Building the Kantorovich potential of six electrons on 9 sites of a triangular lattice

A finite lattice model has six electrons, at most two per site. Along two unit vectors at 60°, the sites are A (2,0), B (3,0), C (1,1), D (2,1), E (0,2), F (1,2), G (2,2), H (1,3), J (1,4):

    A B
   C D
  E F G
     H
      J

The Coulomb pair energy 60/r is rounded to w = 60, 35, 30, 23, 20, 17, 17 at squared distances r² = 1, 3, 4, 7, 9, 12, 13. A pair on one site has w = 120. The mean occupations are ρ = A 1, B 0.6, C 0.9, D 0.4, E 0.7, F 0.5, G 1.2, H 0.4, J 0.3. A plan is a mixture of configurations (lists of occupied sites) with these means, and V is the least mean repulsion of any plan. No quantum state with these occupations has less.

The pair energies are
    A   B   C   D   E   F   G   H   J
A 120  60  60  60  30  35  30  23  17
B     120  35  60  23  30  35  23  17
C         120  60  60  60  35  30  20
D             120  35  60  60  35  23
E                 120  60  30  35  23
F                     120  60  60  30
G                         120  60  35
H                             120  60
J                                 120

Given any potential u on the sites, call a configuration's repulsion minus its sum of u its net energy. If c is the lowest of the 1554 net energies, averaging gives V ≥ c + Σ u_i ρ_i. Start from the Hartree potential Σ_j w_ij ρ_j, rounded: u = A 323, B 275, C 345, D 345, E 283, F 338, G 336, H 270, J 188. The lowest is ABCEGH, with c = 569 − 323 − 275 − 345 − 283 − 336 − 270 = −1263, so V ≥ −1263 + 1871.2 = 608.2.

If every lowest configuration has at most k electrons in a set S, but ρ(S) > k, raising u on S by δ gains δ(ρ(S) − k), until a fuller configuration ties. Each step scans many sets for an S with a large gain. It lists the configurations that are lowest, then one that ties with them soonest and its present net energy.
1. S = GJ has ρ = 1.5 but gets 1 from ABCEGH. ABCEGG has 2 there, at 648 − 323 − 275 − 345 − 283 − 336 − 336 = −1250, so δ = 13. Now u = (323, 275, 345, 345, 283, 338, 349, 270, 201), c = −1276, V ≥ 614.7.
2. S = DF has ρ = 0.9 but gets none from ABCEGG, ABCEGH. ABCFGJ has 1 there, at 559 − 323 − 275 − 345 − 338 − 349 − 201 = −1272, so δ = 4. Now u = (323, 275, 345, 349, 283, 342, 349, 270, 201), c = −1276, V ≥ 618.3.
3. S = BDEFGHJ has ρ = 4.1 but gets 4 from ABCEGG, ABCEGH, ABCFGJ, ACDEGH. ADEFGJ has 5 there, at 588 − 323 − 349 − 283 − 342 − 349 − 201 = −1259, so δ = 17. Now u = (323, 292, 345, 366, 300, 359, 366, 287, 218), c = −1344, V ≥ 620.
4. S = FGH has ρ = 2.1 but gets 2 from ABCEGG, ABCEGH, ABCFGJ, ACDEGH, ADEFGJ. ABEFGG has 3 there, at 668 − 323 − 292 − 300 − 359 − 366 − 366 = −1338, so δ = 6. Now u = (323, 292, 345, 366, 300, 365, 372, 293, 218), c = −1356, V ≥ 620.6.
5. S = CEF has ρ = 2.1 but gets 2 from ABCEGG, ABCEGH, ABCFGJ, ABEFGG, ACDEGH, ADEFGJ. ABCEFG has 3 there, at 643 − 323 − 292 − 345 − 300 − 365 − 372 = −1354, so δ = 2. Now u = (323, 292, 347, 366, 302, 367, 372, 293, 218), c = −1360, V ≥ 620.8.

The lowest configurations can now be mixed into ρ, and such a plan attains the bound:
probability | configuration | repulsion | sum of u
0.4 | ACDEGH | 643 | 2003
0.3 | ABCFGJ | 559 | 1919
0.1 | ABCEFG | 643 | 2003
0.1 | ABCEGG | 648 | 2008
0.1 | ABEFGG | 668 | 2028
Hence V = 0.4·643 + 0.3·559 + 0.1·643 + 0.1·648 + 0.1·668 = 620.8, which is 314.63 below the mean field, ½Σ_ij w_ij ρ_i ρ_j = 935.43. Relative to that 314.63, the gap was 4.0% initially, 1.9% after step 1, 0.25% after step 3 and 0.064% after step 4.